Bounds from the relative motion of a pair: 6 electrons (5 up, 1 down) in a 2D trap at coupling 2.3

In the 2D continuum and in oscillator units, 6 electrons (5 up, 1 down) have H = Σ (pᵢ² + rᵢ²)/2 + Σ 2.3/rᵢⱼ, with 15 pairs. Bound the lowest energy E.

Final and intermediate bounds are rounded outwards (lower ones down, upper ones up), with their coefficients rounded in the safe direction. Gaps come from the printed bounds.

1. Hall and Post's identity. Σ pᵢ² = ((Σ pᵢ)² + Σ (pᵢ − pⱼ)²)/6, and the same holds for positions. So H is the centre of mass, at 1, plus 1/3 of a sum over pairs of h = −∇² + r²/4 + 6.9/r. Total spin at least 2 makes at least 3·6·4/8 + 3 = 12 of the 15 pairs triplets on average, and those are odd in r. Odd levels lie higher, so that least number is the worst case.

2. The pair. If φu > 0 and Q = r(h − ε)(φu)/φ ≥ 0, then h ≥ ε at that angular momentum, by Barta's inequality. The polynomial u is the series solution of Q = 0, cut off and rounded down.
Even pairs are lowest at ℓ = 0.
ε = 4.7, φ = exp(−0.11r²): Q = −ru″ − (1 − 0.44r²)u′ + (6.9 − 4.26r + 0.2016r³)u.
Then u = 1 + 6.9r gives Q ≥ 43.3r − 26.4r² + 0.201r³ + 1.39r⁴ ≥ r(r − 2.47)²(7.067 + 1.39r), term by term.
ε = 4.95, φ = exp(−0.175r²): Q = −ru″ − (1 − 0.7r²)u′ + (6.9 − 4.25r + 0.1275r³)u.
Then u = 1 + 6.9r + 10.8r² gives Q ≥ 0.16r + 50.02r² − 30.66r³ + 0.8797r⁴ + 1.377r⁵ ≥ r²(r − 2.52)²(7.819 + 1.377r), term by term.
ε = 5.11, φ = exp(−0.225r²): Q = −ru″ − (1 − 0.9r²)u′ + (6.9 − 4.21r + 0.0475r³)u.
Then u = 1 + 6.9r + 10.8r² + 5.74r³ gives Q ≥ 0.2r + 0.021r² + 13.62r³ − 8.340r⁴ + 0.513r⁵ + 0.2726r⁶ ≥ r³(r − 2.63)²(1.946 + 0.2726r), term by term.
Odd pairs are lowest at ℓ = 1.
ε = 5.07, φ = r·exp(−0.16r²): Q = −ru″ − (3 − 0.64r²)u′ + (6.9 − 3.79r + 0.1476r³)u.
Then u = 1 + 2.3r gives Q ≥ 12.0r − 7.25r² + 0.147r³ + 0.339r⁴ ≥ r(r − 2.53)²(1.862 + 0.339r), term by term.
ε = 5.28, φ = r·exp(−0.22r²): Q = −ru″ − (3 − 0.88r²)u′ + (6.9 − 3.52r + 0.0564r³)u.
Then u = 1 + 2.3r + 1.54r² gives Q ≥ 0.03r + 4.554r² − 2.654r³ + 0.1297r⁴ + 0.08685r⁵ ≥ r²(r − 2.74)²(0.6056 + 0.08685r), term by term.
ε = 5.347, φ = r·exp(−0.245r²): Q = −ru″ − (3 − 0.98r²)u′ + (6.9 − 3.387r + 0.0099r³)u.
Then u = 1 + 2.3r + 1.56r² + 0.348r³ gives Q ≥ 0.003r + 0.0079r² + 0.1849r³ − 0.1328r⁴ + 0.01544r⁵ + 0.003445r⁶ ≥ r³(r − 2.4)²(0.0319 + 0.003445r), term by term.
The first polynomials give E ≥ 1 + 4.7 + 4·5.07 = 25.98, and the last E ≥ 1 + 5.11 + 4·5.347 ≥ 27.49.

3. A tangent instead. 1/r is convex in r², so 1/r ≥ 3/(2d) − r²/(2d³) for any d > 0, which leaves a solvable oscillator. The sum of rᵢⱼ² is the particle number times the sum of squared distances from the centre of mass, so only the relative modes soften, to a frequency Ω. Here Ω² = 1 − 13.8/d³ and the constant is 51.75/d. Filling shells, the relative modes give at least 11Ω. At and near the optimized d:
d = 2.5: Ω = √(1 − 13.8/2.5³) ≥ 0.3417 and E ≥ 1 + 11·0.3417 + 51.75/2.5 ≥ 25.45
d = 2.8: Ω = √(1 − 13.8/2.8³) ≥ 0.6093 and E ≥ 1 + 11·0.6093 + 51.75/2.8 ≥ 26.18
d = 3.4: Ω = √(1 − 13.8/3.4³) ≥ 0.8055 and E ≥ 1 + 11·0.8055 + 51.75/3.4 ≥ 25.08

4. A trial state. Fill the unit oscillator's orbitals, labelled by right and left circular quanta: (0,0) (1,0) (0,1) (2,0) (0,2) for spin up; (0,0) for spin down. The pair distribution follows from the form factors ⟨a|e^(ik·r)|b⟩, quoted without e^(−x/2), where x = k²/2. Each mode contributes the Laguerre polynomial Lₙ(y) on the diagonal, and the squared modulus (m!/n!)y^(n−m)[Lₘ^(n−m)(y)]² between m < n quanta, with y = x/2. The squared form factors between different orbitals are x/2 for (0,0)(1,0), (0,0)(0,1); x²/8 for (0,0)(2,0), (0,0)(0,2); x²/4 for (1,0)(0,1); x − x²/2 + x³/16 for (1,0)(2,0), (0,1)(0,2); x³/16 for (1,0)(0,2), (0,1)(2,0); x⁴/64 for (2,0)(0,2).
The diagonal form factors sum to 6 − 3x + x²/4, whose square is 36 − 36x + 12x² − 3x³/2 + x⁴/16.
Exchange removes the sum of all squared moduli, 5 + 2x² + x⁴/16 (spin up) and 1 (spin down).
Halving the rest, Σ⟨e^(ik·rᵢⱼ)⟩ = (15 − 18x + 5x² − 3x³/4)e^(−x). By Fourier transformation, xʲe^(−x) adds to ⟨rˢ⟩ the Gaussian's value times (−s/2)(1 − s/2)…(j − 1 − s/2).
In Σ⟨1/rᵢⱼ⟩ the powers of x count as 1, 1/2, 3/4, 15/8 times √(π/2), which gives (15 − 9 + 15/4 − 45/32)·√(π/2) ≤ 10.458.
No particle can lose a quantum, so the centre of mass is in its ground state, and the relative motion has the oscillator energy 6 + 5 = 11, half of it kinetic.

5. The upper bound. Stretching only the relative coordinates by t gives ⟨H⟩ ≤ 1 + 11/(2t²) + 11t²/2 + 24.054/t. At t = 1.42, E ≤ 31.76.

Result: 27.49 ≤ E ≤ 31.76. Relative to the trial energy's rise above the free level, 31.76 − 12 = 19.76, the gaps are 29.3% (first polynomial), 21.6% (last polynomial) and 28.2% (tangent). The pair's numerical solution, which guided each ε, would raise 27.49 to 27.60 (uncertified).

Second case. 6 electrons (5 up, 1 down) have H = Σ (pᵢ² + rᵢ²)/2 + Σ 3/rᵢⱼ, with 15 pairs.

1. Hall and Post's identity. Σ pᵢ² = ((Σ pᵢ)² + Σ (pᵢ − pⱼ)²)/6, and the same holds for positions. So H is the centre of mass, at 1, plus 1/3 of a sum over pairs of h = −∇² + r²/4 + 9/r. Total spin at least 2 makes at least 3·6·4/8 + 3 = 12 of the 15 pairs triplets on average, and those are odd in r.

2. The pair.
Even pairs are lowest at ℓ = 0.
ε = 5.5, φ = exp(−0.1r²): Q = −ru″ − (1 − 0.4r²)u′ + (9 − 5.1r + 0.21r³)u.
Then u = 1 + 9r gives Q ≥ 75.9r − 42.3r² + 0.21r³ + 1.89r⁴ ≥ r(r − 2.7)²(10.4 + 1.89r), term by term.
ε = 5.74, φ = exp(−0.165r²): Q = −ru″ − (1 − 0.66r²)u′ + (9 − 5.08r + 0.1411r³)u.
Then u = 1 + 9r + 18.9r² gives Q ≥ 0.32r + 130.3r² − 70.93r³ + 1.269r⁴ + 2.666r⁵ ≥ r²(r − 2.824)²(16.326 + 2.666r), term by term.
ε = 5.89, φ = exp(−0.205r²): Q = −ru″ − (1 − 0.82r²)u′ + (9 − 5.07r + 0.0819r³)u.
Then u = 1 + 9r + 18.9r² + 14.6r³ gives Q ≥ 0.33r + 0.45r² + 66.65r³ − 37.37r⁴ + 1.547r⁵ + 1.195r⁶ ≥ r³(r − 2.83)²(8.310 + 1.195r), term by term.
Odd pairs are lowest at ℓ = 1.
ε = 5.8, φ = r·exp(−0.14r²): Q = −ru″ − (3 − 0.56r²)u′ + (9 − 4.68r + 0.1716r³)u.
Then u = 1 + 3r gives Q ≥ 22.3r − 12.4r² + 0.171r³ + 0.514r⁴ ≥ r(r − 2.73)²(2.977 + 0.514r), term by term.
ε = 6.01, φ = r·exp(−0.195r²): Q = −ru″ − (3 − 0.78r²)u′ + (9 − 4.45r + 0.0979r³)u.
Then u = 1 + 3r + 2.8r² gives Q ≥ 0.15r + 14.1r² − 8.00r³ + 0.293r⁴ + 0.274r⁵ ≥ r²(r − 2.784)²(1.8186 + 0.274r), term by term.
ε = 6.12, φ = r·exp(−0.23r²): Q = −ru″ − (3 − 0.92r²)u′ + (9 − 4.28r + 0.0384r³)u.
Then u = 1 + 3r + 2.84r² + 1.03r³ gives Q ≥ 0.03r² + 2.378r³ − 1.451r⁴ + 0.1090r⁵ + 0.03955r⁶ ≥ r³(r − 2.70)²(0.3225 + 0.03955r), term by term.
The first polynomials give E ≥ 1 + 5.5 + 4·5.8 = 29.7, and the last E ≥ 1 + 5.89 + 4·6.12 = 31.37.

3. A tangent instead. Here Ω² = 1 − 18/d³ and the constant is 67.5/d. Filling shells, the relative modes give at least 11Ω. At and near the optimized d:
d = 2.9: Ω = √(1 − 18/2.9³) ≥ 0.5118 and E ≥ 1 + 11·0.5118 + 67.5/2.9 ≥ 29.90
d = 3.6: Ω = √(1 − 18/3.6³) ≥ 0.7837 and E ≥ 1 + 11·0.7837 + 67.5/3.6 ≥ 28.37

4. A trial state. As in the last case.

5. The upper bound. Stretching only the relative coordinates by t gives ⟨H⟩ ≤ 1 + 11/(2t²) + 11t²/2 + 31.374/t. At t = 1.5, E ≤ 36.74.

Result: 31.37 ≤ E ≤ 36.74. Relative to the trial energy's rise above the free level, 36.74 − 12 = 24.74, the gaps are 28.5% (first polynomial), 21.7% (last polynomial) and 27.6% (tangent). The pair's numerical solution would raise 31.37 to 31.66 (uncertified).